Eight impenetrable particles of unequal masses

Point particles of masses 3, 3, 3, 2, 6, 2, 6 and 6 keep that order in a hard box of length 1. H = −Σ(1/mᵢ)∂ᵢ², and ψ vanishes at every contact, so this is a billiard in an 8-simplex. Bound its ground energy E, in units of π².

Bounds are rounded outwards (lower ones down, upper ones up). Percentages come from the printed bounds.

Equal masses m are free fermions with E = 204/m, and adding mass lowers E, so 34 ≤ E ≤ 102.

Let s₀, …, s₈ be the gaps. Their product φ is positive, and its local energy Hφ/φ, whose minimum is a lower bound (Barta), is 2/(3s₀s₁) + 2/(3s₁s₂) + 2/(3s₂s₃) + 1/(s₃s₄) + 1/(3s₄s₅) + 1/(s₅s₆) + 1/(3s₆s₇) + 1/(3s₇s₈). Apply AM–GM with the weights (7, 5, 5, 7, 3, 8, 3, 6)/44. The resulting monomial is least at s = (7, 12, 10, 12, 10, 11, 11, 9, 6)/88, so π²E ≥ 8×44³/(6⁶·7⁷·9⁹·10²⁰·11²²·12²⁴·14⁷·15¹⁰·16⁸·18⁶·21⁷·36⁶)^(1/44), or E ≥ 37.77.

Dropping the kinetic energy of every (k + 1)-th particle turns it into a wall that may stand anywhere. A block between walls costs e/length², and by Hölder the blocks together cost at least (Σ∛e)³. Unequal blocks are triangles and tetrahedra, certified by finite elements. Their e and all cube roots are rounded down.

k | frozen particles | blocks' masses and e | cost
1 | 1, 3, 5, 7 | (3) 1/3; (2) 1/2; (2) 1/2; (6) 1/6 | (0.693 + 0.793 + 0.793 + 0.550)³ ≥ 22.64
1 | 2, 4, 6, 8 | (3) 1/3; (3) 1/3; (6) 1/6; (6) 1/6 | (0.693 + 0.693 + 0.550 + 0.550)³ ≥ 15.36
2 | 1, 4, 7 | (3, 3) 5/3; (6, 2) 1.555; (6) 1/6 | (1.185 + 1.158 + 0.550)³ ≥ 24.21
2 | 2, 5, 8 | (3) 1/3; (3, 2) 2.062; (2, 6) 1.555 | (0.693 + 1.272 + 1.158)³ ≥ 30.45
2 | 3, 6 | (3, 3) 5/3; (2, 6) 1.555; (6, 6) 5/6 | (1.185 + 1.158 + 0.941)³ ≥ 35.41
3 | 1, 5 | (3, 3, 2) 5.427; (2, 6, 6) 3.665 | (1.757 + 1.541)³ ≥ 35.87
3 | 2, 6 | (3) 1/3; (3, 2, 6) 4.358; (6, 6) 5/6 | (0.693 + 1.633 + 0.941)³ ≥ 34.86
3 | 3, 7 | (3, 3) 5/3; (2, 6, 2) 5.418; (6) 1/6 | (1.185 + 1.756 + 0.550)³ ≥ 42.54
3 | 4, 8 | (3, 3, 3) 14/3; (6, 2, 6) 3.514 | (1.671 + 1.520)³ ≥ 32.49

Each particle moves in k of its k + 1 rows, so E ≥ 22.64 + 15.36 ≥ 38.00, E ≥ (24.21 + 30.45 + 35.41)/2 ≥ 45.03 and E ≥ (35.87 + 34.86 + 42.54 + 32.49)/3 ≥ 48.58. From above, try Πsᵃ, with a power a for each gap.

gap | adjacent Σ1/m | a | Σ(1/m)/(2a − 1) | mean s
s₀ | 1/3 | 5/4 | 2/9 | 3.5/34.5 = 0.101
s₁ | 1/3 + 1/3 = 2/3 | 3/2 | 1/3 | 4/34.5 = 0.116
s₂ | 1/3 + 1/3 = 2/3 | 3/2 | 1/3 | 4/34.5 = 0.116
s₃ | 1/3 + 1/2 = 5/6 | 7/4 | 1/3 | 4.5/34.5 = 0.130
s₄ | 1/2 + 1/6 = 2/3 | 3/2 | 1/3 | 4/34.5 = 0.116
s₅ | 1/6 + 1/2 = 2/3 | 3/2 | 1/3 | 4/34.5 = 0.116
s₆ | 1/2 + 1/6 = 2/3 | 3/2 | 1/3 | 4/34.5 = 0.116
s₇ | 1/6 + 1/6 = 1/3 | 5/4 | 2/9 | 3.5/34.5 = 0.101
s₈ | 1/6 | 1 | 1/6 | 3/34.5 = 0.087

With Σ(2a + 1) = 34.5 and the fourth column's sum, Dirichlet's integral gives π²E ≤ 33.5×32.5×(47/18)/4. A polynomial factor improves on it:

degree | terms | E ≤ | excess over 48.58 | time
0 | 1 | 72.02 | 48% | 7 ms
1 | 9 | 71.33 | 47% | 7 ms
2 | 45 | 65.98 | 36% | 10 ms
3 | 165 | 64.49 | 33% | 50 ms

So 48.58 ≤ E ≤ 64.49, where the lower bound is that of k = 3. The last trial state has the mean gaps (0.095, 0.120, 0.121, 0.132, 0.121, 0.120, 0.119, 0.095, 0.077).